Building Bazley's bound for ¹Σ⁺, ³Σ⁺ and ³Π in Li₂He₂⁸⁺ (line with spacings R, 2R/3 and R, R = 1 bohr)

Two electrons move in the continuum around fixed nuclei: Li(1), He(1), Li(2) and He(2) lie on a line in that order, with spacings R, 2R/3 and R, where R = 1. In atomic units Ĥ = h₁ + h₂ + 1/r₁₂, with h = −∇²/2 − 3/r_Li(1) − 2/r_He(1) − 3/r_Li(2) − 2/r_He(2). Energies omit the nuclear repulsion, 6/0.6667 + 2·6/1 + 4/1.6667 + 9/1.6667 + 6/2.6667 ≈ 31.05. The point group is C∞v, of whose rotations about the z axis only multiples of 45° are used to sort the states. In each of the sectors ¹Σ⁺ (totally symmetric), ³Σ⁺ and ³Π (transforming like x), the levels are E₀ ≤ E₁ ≤ …, with each multiplet counted once. Which configurations carry the lower bound on E₀?

Bounds are rounded outwards (lower ones down, upper ones up). Gaps and percentages come from the printed numbers.

The states of h below −2.35 are counted by the eigenvalues above 1 of its Birman–Schwinger kernel. Expanding that in 2024 Sturmians, with a bound on the rest, shows that eigenvalue number 29 is at most 0.987, so there are only 28: 10×σ + 5×π + 3×δ + φ. Gaussian orbitals |i⟩ approximate those, and 3×π + 5×σ + δ more, marked °, allow for correlation. Bounds on their residuals prove h ≥ Σ eᵢ|i⟩⟨i| − 2.35(1 − P), where P projects on all 41. These are the main ones used below, with their radius about the centre of charge, their mean inverse distance from each kind of centre (which shows where they sit) and their e:

orbital | √⟨r²⟩ | ⟨1/r_Li(1)⟩ | ⟨1/r_He(1)⟩ | ⟨1/r_Li(2)⟩ | ⟨1/r_He(2)⟩ | e
1σ | 0.617 | 0.74 | 1.95 | 2.82 | 0.87 | −11.580
2σ | 1.14 | 2.44 | 1.29 | 1.04 | 0.54 | −9.359
3σ | 1.19 | 1.27 | 1.48 | 1.21 | 1.30 | −7.573
1π | 1.09 | 0.71 | 1.13 | 1.12 | 0.67 | −6.094
4σ | 1.4 | 0.85 | 1.11 | 1.45 | 1.57 | −6.088
5σ | 1.5 | 0.63 | 0.97 | 0.83 | 0.70 | −4.811
2π | 1.5 | 0.83 | 0.81 | 0.80 | 0.65 | −4.701
6σ | 2.0 | 0.89 | 0.62 | 0.56 | 0.52 | −3.842
3π | 2.0 | 0.57 | 0.70 | 0.70 | 0.63 | −3.624
4π | 2.1 | 0.57 | 0.58 | 0.59 | 0.53 | −3.200
8σ | 2.5 | 0.52 | 0.56 | 0.71 | 0.56 | −3.053
6π° | 1.6 | 0.69 | 1.27 | 1.14 | 0.63 | −2.107
13σ° | 1.6 | 0.72 | 1.11 | 2.72 | 0.76 | −1.225

Without repulsion a configuration has its bare energy, the sum of its e. A state with an electron outside P is only known to lie above −11.580 − 2.35 = −13.930, a ceiling on every bound from these orbitals. Bazley's projection restores part of the repulsion: by Cauchy–Schwarz, 1/r₁₂ is at least the operator that is (Q r₁₂ Q)⁻¹ on a set Q of configurations and 0 elsewhere, so that replacement lowers every level. A bound is set either by an eigenvalue of the matrix inside Q or by something left outside. Q starts from the lowest configuration. Each later step adds the lowest one outside if that holds the bound down, and otherwise the one that gains most at that step. The first few give a certificate: with their bare energies D on a diagonal and a rounded matrix M ≥ Q r₁₂ Q, completing squares in D + M⁻¹ − x leaves as many negative ones as there are eigenvalues below x. That is done with the exact M⁻¹ and shown rounded, without terms under 0.0005, and rounding M and x can leave it a little below the table's row for the same configurations. The conclusions use each table's last row, and not these short certificates.

¹Σ⁺ has 15·16/2 (σ⊗σ) + 8·9/2 (π⊗π) + 4·5/2 (δ⊗δ) + 1·2/2 (φ⊗φ) = 167 configurations. From above, 256 correlated Gaussians give −21.4347, which leaves 1.7253 to recover from bare (1σ)².

added to Q | its bare energy | bound set by | E₀ ≥ | recovered
(1σ)² | −11.580 − 11.580 = −23.160 | Q's matrix | −21.789 | 79.5%
1σ 4σ | −11.580 − 6.088 = −17.668 | Q's matrix | −21.767 | 80.7%
1σ 2σ | −11.580 − 9.359 = −20.939 | Q's matrix | −21.740 | 82.3%
(2σ)² | −9.359 − 9.359 = −18.718 | Q's matrix | −21.727 | 83.1%
1σ 5σ | −11.580 − 4.811 = −16.391 | Q's matrix | −21.715 | 83.8%
1σ 13σ° | −11.580 − 1.225 = −12.805 | Q's matrix | −21.705 | 84.3%
1σ 8σ | −11.580 − 3.053 = −14.633 | Q's matrix | −21.692 | 85.1%
all 167 |  | Q's matrix | −21.558 | 92.9%

For the first three, with x = −21.742:

rows of M | rows of M⁻¹, to four decimals | diagonal of D + M⁻¹ − x
0.730  −0.135  −0.157 | 1.4562  0.2003  0.2293 | 0.0382
−0.135  1.272  −0.254 | 0.2003  0.8479  0.2025 | 4.9219
−0.157  −0.254  1.219 | 0.2293  0.2025  0.8921 | 1.6951

The quadratic form is about 4.922(v₂ + 0.041v₁ + 0.041v₃)² + 1.687(v₃ + 0.131v₁)² + 0.0011v₁². Outside Q nothing is below 1σ 3σ at −19.153, so E₀ ≥ −21.742, against the table's −21.740.

³Σ⁺ has 15·14/2 (σ⊗σ) + 8·7/2 (π⊗π) + 4·3/2 (δ⊗δ) = 139 configurations. From above, 256 correlated Gaussians give −20.1437, which leaves 0.7953 to recover from bare 1σ 2σ.

added to Q | its bare energy | bound set by | E₀ ≥ | recovered
1σ 2σ | −11.580 − 9.359 = −20.939 | Q's matrix | −20.241 | 87.8%
2σ 3σ | −9.359 − 7.573 = −16.932 | Q's matrix | −20.215 | 91.0%
1σ 4σ | −11.580 − 6.088 = −17.668 | Q's matrix | −20.207 | 92.0%
1σ 3σ | −11.580 − 7.573 = −19.153 | Q's matrix | −20.199 | 93.0%
3σ 4σ | −7.573 − 6.088 = −13.661 | Q's matrix | −20.195 | 93.5%
2σ 5σ | −9.359 − 4.811 = −14.170 | Q's matrix | −20.193 | 93.8%
1σ 6σ | −11.580 − 3.842 = −15.422 | Q's matrix | −20.192 | 93.9%
all 139 |  | Q's matrix | −20.173 | 96.3%

For the first three, with x = −20.207:

rows of M | rows of M⁻¹, to four decimals | diagonal of D + M⁻¹ − x
1.432  −0.328  −0.187 | 0.7396  0.1290  0.0894 | 0.0076
−0.328  1.771  0.157 | 0.1290  0.5932  −0.0523 | 3.8682
−0.187  0.157  1.320 | 0.0894  −0.0523  0.7765 | 3.3155

The quadratic form is about 3.868(v₂ + 0.033v₁ − 0.014v₃)² + 3.315(v₃ + 0.028v₁)² + 0.0007v₁². Outside Q nothing is below 1σ 3σ at −19.153, so E₀ ≥ −20.207.

³Π has 15·8 (σ⊗π) + 8·4 (π⊗δ) + 4·1 (δ⊗φ) = 156 configurations. From above, 256 correlated Gaussians give −16.7283, which leaves 0.9457 to recover from bare 1σ 1π.

added to Q | its bare energy | bound set by | E₀ ≥ | recovered
1σ 1π | −11.580 − 6.094 = −17.674 | Q's matrix | −16.848 | 87.3%
1σ 3π | −11.580 − 3.624 = −15.204 | Q's matrix | −16.830 | 89.2%
1σ 6π° | −11.580 − 2.107 = −13.687 | Q's matrix | −16.819 | 90.4%
1π 5σ | −6.094 − 4.811 = −10.905 | Q's matrix | −16.812 | 91.1%
2σ 2π | −9.359 − 4.701 = −14.060 | Q's matrix | −16.807 | 91.7%
1σ 4π | −11.580 − 3.200 = −14.780 | Q's matrix | −16.804 | 92.0%
1π 4σ | −6.094 − 6.088 = −12.182 | Q's matrix | −16.801 | 92.3%
all 156 |  | Q's matrix | −16.756 | 97.1%

For the first three, with x = −16.821:

rows of M | rows of M⁻¹, to four decimals | diagonal of D + M⁻¹ − x
1.212  −0.259  −0.105 | 0.8666  0.1488  0.1120 | 0.0136
−0.259  1.895  −0.514 | 0.1488  0.6075  0.2193 | 2.2245
−0.105  −0.514  1.495 | 0.1120  0.2193  0.7522 | 3.8862

The quadratic form is about 3.886(v₃ + 0.029v₁ + 0.056v₂)² + 2.212(v₂ + 0.064v₁)² + 0.0012v₁². Outside Q nothing is below 1σ 2π at −16.281, so E₀ ≥ −16.821, against the table's −16.819.

Taking out of the full Q every configuration with an orbital of one symmetry lowers the bounds by:

orbitals | ¹Σ⁺ | ³Σ⁺ | ³Π
σ | 1.602 (to bare (1σ)²) | 0.766 (to bare 1σ 2σ) | 0.918 (to bare 1σ 1π)
π | 0.040 | 0.003 | 0.918 (to bare 1σ 1π)
δ | 0.001 | under 0.001 | 0.010
φ | under 0.001 | unused | under 0.001

The full bounds took 32 s. In the vector that attains each (uncertified), the slack comes from the projected repulsion and from replacing h by e. Those two parts reach from the unrounded bound up to that vector's own true energy, and so need not add up to the gap to the Gaussians' upper bound. That gap is also given relative to the ionization energy (the ion's ground energy, from a separate trial function, less this level's upper bound: −11.566 + 21.434 = 9.868 for ¹Σ⁺, −11.566 + 20.143 = 8.577 for ³Σ⁺, −11.566 + 16.728 = 5.162 for ³Π).

sector | leading weights | true − projected repulsion | ⟨h₁ + h₂⟩ − bare | gap
¹Σ⁺ | (1σ)² 0.970, 1σ 2σ 0.020, 1σ 4σ 0.0021 | 1.6089 − 1.5001 = 0.1088 | 0.0281 | 0.1233 (1.2%)
³Σ⁺ | 1σ 2σ 0.992, 1σ 3σ 0.0038, 2σ 3σ 0.0018 | 0.7513 − 0.7457 = 0.0056 | 0.0238 | 0.0293 (0.34%)
³Π | 1σ 1π 0.988, 1σ 3π 0.0049, 1σ 2π 0.0033 | 0.8989 − 0.8859 = 0.0130 | 0.0167 | 0.0277 (0.54%)